Ising model on the sodalite net, with J₁, J₂, J₃ and J₅

The infinite sodalite net has sites (2,1,0), (1,2,0), (2,0,1), (0,2,1), (1,0,2), (0,1,2), repeated with periods (2,2,2), (2,−2,2) and (−2,2,2), with metric R² = x² + y² + z². Each site has a spin σ = ±1, and H = Σ J σᵢσⱼ, counting each pair once, with couplings labelled by symmetry class.

class | R² | example | pairs per site
1 | 2 | (2,1,0) to (1,2,0) | 2
2 | 4 | (2,−1,0) to (2,1,0) | 1
3 | 6 | (1,2,0) to (2,0,1) | 4
5 | 10 | (−2,1,0) to (1,2,0) | 4

Bound the ground-state energy per site, E₀, for (J₁, J₂, J₃, J₅) = (4, −2, 3, −1), (−10, 2, 6, 3), (10, 8, 8, −3), (−3, 3, 1, 1) and (20, −3, 21, 19).

With spatial averages C = ⟨σᵢσⱼ⟩, the energy per site is E = 2J₁C₁ + J₂C₂ + 4J₃C₃ + 4J₅C₅. An inequality that holds in every state of a small cluster can be averaged over all the cluster's symmetry images. That makes it a linear constraint on these moments in any configuration, periodic or not. Below, a, b, c, … are the values on a cluster's sites, in order, and brackets give the classes of their pairs. Each step adds a constraint that the last optimum violates, and minimizes E again. The steps were picked from a wider search, with the final certificate known.

For (4, −2, 3, −1), E = 8C₁ − 2C₂ + 12C₃ − 4C₅. Term by term, E ≥ −26 at the moments (C₁, C₂, C₃, C₅) = (−1, 1, −1, 1).
On the equilateral triangle a (1,2,0), b (2,0,1), c (0,1,2) [all pairs in class 3], ⟨(a+b+c)²⟩ = 3 + 6C₃ ≥ 1, as the sum is odd, so L₁ = 1 + 3C₃ ≥ 0. It was −2 at the last optimum; now linear programming gives E ≥ −18 at (−1, 1, −1/3, 1).
On the triangle a (2,1,0), b (1,2,0), c (2,0,1) [ab, ac in class 1; bc in 3], (a+b+c)² ≥ 1 gives L₂ = 1 + 2C₁ + C₃ ≥ 0. It was −4/3; now E ≥ −38/3 at (−1/3, 1, −1/3, 1).
On (2,−1,0), (2,1,0), (1,2,0) [bc in 1; ab in 2; ac in 5], (b+c−a)² ≥ 1 gives L₃ = 1 + C₁ − C₂ − C₅ ≥ 0. It was −4/3; now E ≥ −10 at (−1/3, −1/3, −1/3, 1).
On (2,−1,0), (1,2,0), (3,2,0) [bc in 2; ab, ac in 5], (b+c−a)² ≥ 1 gives L₄ = 1 + C₂ − 2C₅ ≥ 0. It was −4/3; now E ≥ −82/9 at (−1/3, 1/9, −1/3, 5/9).
On a (2,−1,0), b (2,1,0), c (1,2,0), d (3,2,0), e (2,0,1) [ae, bc, bd, be in 1; ab, cd in 2; ce, de in 3; ac, ad in 5], ⟨(b+c+d+e−a)²⟩ = 5 + 4C₁ + 4C₃ − 4C₅ ≥ 1, so L₅ = 1 + C₁ + C₃ − C₅ ≥ 0. It was −2/9; now E ≥ −26/3 at (−1/3, 1/3, −1/3, 1/3).
The certificate is E + 26/3 = (8/3)L₁ + 2L₂ + 2L₃ + 2L₅, in which no term is negative. From above, a search of periodic cells suggests σ = −1 only at (0,−1,−2), (3,0,−2), (0,1,−2), (0,−2,−1), (−2,0,−1), (2,0,−1), (0,2,−1), (0,−2,1), (−2,0,1), (2,0,1), (0,2,1), (0,−1,2), (3,0,2), (0,1,2), (1,4,2), (1,−2,4), (2,−1,4), (−2,1,4), (2,1,4), (−1,2,4), (1,2,4), (3,2,4), (2,3,4), (1,0,6), with periods (4,4,0), (4,−4,0), (4,0,8) (48-site cell). Per cell 64 of 96, 16 of 48, 128 of 192 and 64 of 192 pairs are antiparallel, which matches the optimum, so E₀ = −26/3.
Relative to the ordering energy (a uniformly random configuration’s energy minus this one’s), 26/3, the gap went 200%, 108%, 46%, 15%, 5.1%, 0, and dropping one constraint reopens it to 62% (L₁), 31% (L₂), 15% (L₃) or 5.1% (L₅). For general couplings the multipliers are (4J₃ + 2J₅ − J₁ − J₂)/3 on L₁, J₁ + 2J₅ on L₂, −J₂ on L₃ and J₂ − 4J₅ on L₅. Varying J₂ alone, the proof holds for −4 ≤ J₂ ≤ 0. Below −4 the structure is beaten by σ = −1 only where y ≡ 1 mod 2 (6-site cell), with moments (−1/3, 1, −1/3, −1/3).

For (−10, 2, 6, 3), E = −20C₁ + 2C₂ + 24C₃ + 12C₅. With L₁ to L₅, E ≥ −42 at (1, −1, −1/3, −1).
On the sites of L₂, (b+c−a)² ≥ 1 gives L₆ = 1 − 2C₁ + C₃ ≥ 0. It was −4/3; now E ≥ −86/3 at (1/3, −1, −1/3, −1).
On the sites of L₄, (a+b+c)² ≥ 1 gives L₇ = 1 + C₂ + 2C₅ ≥ 0. It was −2; now E ≥ −74/3 at (1/3, 1, −1/3, −1).
On the sites of L₃, (a−b+c)² ≥ 1 gives L₈ = 1 − C₁ − C₂ + C₅ ≥ 0. It was −4/3; now E ≥ −190/9 at (1/3, 1/9, −1/3, −5/9).
On the sites of L₅, ⟨(a−b+c+d+e)²⟩ = 5 − 4C₁ + 4C₃ + 4C₅ ≥ 1, so L₉ = 1 − C₁ + C₃ + C₅ ≥ 0. It was −2/9; now E ≥ −58/3 at (1/3, −1/3, −1/3, −1/3).
On a (2,0,−1), b (2,1,0), c (1,2,0), d (3,2,0), e (2,0,1) [ab, bc, bd, be in 1; ae, cd in 2; ac, ad, ce, de in 3], ⟨(a−b+c+d+e)²⟩ = 5 − 8C₁ + 4C₂ + 8C₃ ≥ 1, so L₁₀ = 1 − 2C₁ + C₂ + 2C₃ ≥ 0. It was −2/3; now E ≥ −18 at (1/3, 1/3, −1/3, −1/3).
The certificate is E + 18 = 2L₁ + 2L₈ + 10L₉ + 4L₁₀. Take σ = −1 only at (2,0,−3), (0,−1,−2), (−1,0,−2), (1,0,−2), (0,1,−2), (0,−2,−1), (0,2,−1), (1,−2,0), (−1,2,0), (1,2,0), (3,2,0), (0,−2,1), (0,2,1), (0,−1,2), (−1,0,2), (1,0,2), (0,1,2), (−2,0,3), (2,0,3), (2,−1,4), (−2,1,4), (2,1,4), (2,3,4), (2,0,5), with periods (4,4,0), (4,−4,0), (4,0,8) (48-site cell). Per cell 32 of 96, 16 of 48, 128 of 192 and 128 of 192 pairs are antiparallel, which matches the optimum, so E₀ = −18.
Relative to the ordering energy, 18, the gap went 133%, 59%, 37%, 17%, 7.4%, 0, and dropping one constraint reopens it to 22% (L₁), 9.3% (L₉) or 7.4% (L₁₀). Dropping just L₈ costs nothing. For general couplings the multipliers are (J₁ − J₂ + 4J₃ − 2J₅)/3 on L₁, −J₁ − J₂ − 2J₅ on L₈, J₁ + J₂ + 6J₅ on L₉ and −J₁ − 2J₅ on L₁₀. Varying J₂ alone, the proof holds for −8 ≤ J₂ ≤ 4. Above 4 the structure is beaten by σ = −1 only where x − z ≡ 1, 2, 6, 7, 11, 13 mod 16 (24-site cell), with moments (1/6, 0, −1/3, −1/2).

For (10, 8, 8, −3), E = 20C₁ + 8C₂ + 32C₃ − 12C₅. With L₁ to L₁₀, E ≥ −76/3 at (−1/3, −1, −1/3, 0).
On (2,−1,0), (2,1,0), (2,0,1) [ac, bc in 1; ab in 2], (a+b+c)² ≥ 1 gives L₁₁ = 1 + 2C₁ + C₂ ≥ 0. It was −2/3; now E ≥ −24 at (−1/3, −1/3, −1/3, 1/3).
On the sites of L₁₀, ⟨(a+b+c+d+e)²⟩ = 5 + 8C₁ + 4C₂ + 8C₃ ≥ 1, so L₁₂ = 1 + 2C₁ + C₂ + 2C₃ ≥ 0. It was −2/3; now E ≥ −20 at (−1/6, 0, −1/3, 1/2).
The certificate is E + 20 = 4L₁ + 2L₄ + 8L₅ + 6L₁₂. Take σ = −1 only at (1,0,−2), (0,1,−2), (0,2,−1), (3,2,0), (2,0,1), (0,2,1), (−1,0,2), (3,0,2), (0,1,2), (0,3,2), (2,1,4), (0,2,5), with periods (0,4,0), (4,0,−4), (2,2,6) (24-site cell). Per cell 28 of 48, 12 of 24, 64 of 96 and 24 of 96 pairs are antiparallel, which matches the optimum, so E₀ = −20.
Relative to the ordering energy, 20, the gap went 27%, 20%, 0, and dropping one constraint reopens it to 20% (L₁), 6.7% (L₄), 6.7% (L₅) or 20% (L₁₂). As C₅ = 1/2 − (1/4)L₄ − (1/2)L₅ + (1/4)L₁₂, any configuration within ε of E₀ has 1/2 − (1/8)ε ≤ C₅ ≤ 1/2 + (1/24)ε.

For (−3, 3, 1, 1), E = −6C₁ + 3C₂ + 4C₃ + 4C₅. With L₁ to L₁₂, E ≥ −5 at (1, −1, 1, 0).
The certificate is E + 5 = 2L₆ + 2L₇ + L₁₀. Take σ = −1 only where x − y + z ≡ 1, 3 mod 8 (24-site cell). Per cell 12 of 48, 12 of 24, 48 of 96 and 72 of 96 pairs are antiparallel, and the moments are (1/2, 0, 0, −1/2), so E₀ = −5.
Relative to the ordering energy, 5, dropping one constraint reopens the gap to 13% (L₆), 80% (L₇) or 27% (L₁₀). The simpler choice of σ = −1 only at (2,0,1), (1,0,2), (0,1,2), with periods (2,2,2), (2,−2,2), (−2,2,2) (6-site cell) has moments (0, −1, 0, 0), so the certificate's nonzero term is L₆ = 1, and it lies 2·1 = 2 above the lower bound.

For (20, −3, 21, 19), E = 40C₁ − 3C₂ + 84C₃ + 76C₅. With L₁ to L₁₂, E ≥ −919/9 at (−1/3, 5/9, −1/3, −7/9).
On (1,−2,0), (2,1,0), (2,0,1) [bc in 1; ac in 3; ab in 5], (a+b+c)² ≥ 1 gives L₁₃ = 1 + C₁ + C₃ + C₅ ≥ 0. It was −4/9; now E ≥ −239/3 at (0, 1/3, −1/3, −2/3).
On (−1,2,0), (2,3,0), (2,0,1) [ab, bc in 5; ac in a further class 7, with R² = 14], (a+b+c)² ≥ 1 gives 1 + 2C₅ + C₇ ≥ 0. On a (1,0,−2), b (2,−1,0), c (1,2,0), d (2,0,1), e (0,2,1) [bd, ce in 1; ab, cd in 3; ac, de in a further class 4, with R² = 8; ad, bc in 5; ae, be in 7], ⟨(a+b+c+d−e)²⟩ = 5 + 4C₃ + 4C₅ − 4C₇ ≥ 1, so 1 + C₃ + C₅ − C₇ ≥ 0. Adding these two cancels C₇ and leaves L₁₄ = 2 + C₃ + 3C₅ ≥ 0. It was −1/3; now E ≥ −229/3 at (−1/9, 5/9, −1/3, −5/9).
The certificate is E + 229/3 = (31/3)L₁ + 3L₈ + 43L₁₃ + 10L₁₄. Take σ = −1 only at (1,2,−4), (3,2,−4), (2,0,−3), (1,0,−2), (3,0,−2), (2,0,−1), (1,2,0), (3,2,0), (0,2,1), (0,1,2), (0,3,2), (2,0,3), (2,1,4), (2,3,4), (2,0,5), (0,1,6), (0,3,6), (0,2,7), with periods (4,0,0), (0,4,0), (0,0,12) (36-site cell). Per cell 40 of 72, 8 of 36, 96 of 144 and 112 of 144 pairs are antiparallel, which matches the optimum, so E₀ = −229/3.
Relative to the ordering energy, 229/3, the gap went 34%, 4.4%, 0, and dropping one constraint reopens it to 14% (L₁), 1.7% (L₈), 13% (L₁₃) or 4.4% (L₁₄). The simpler choice of σ = −1 only where y ≡ 1 mod 2 (6-site cell) has moments (−1/3, 1, −1/3, −1/3), so the certificate's nonzero term is L₁₄ = 2/3, and it lies 10·(2/3) = 20/3 above the lower bound.

The searches whose results were kept took 0.8 s.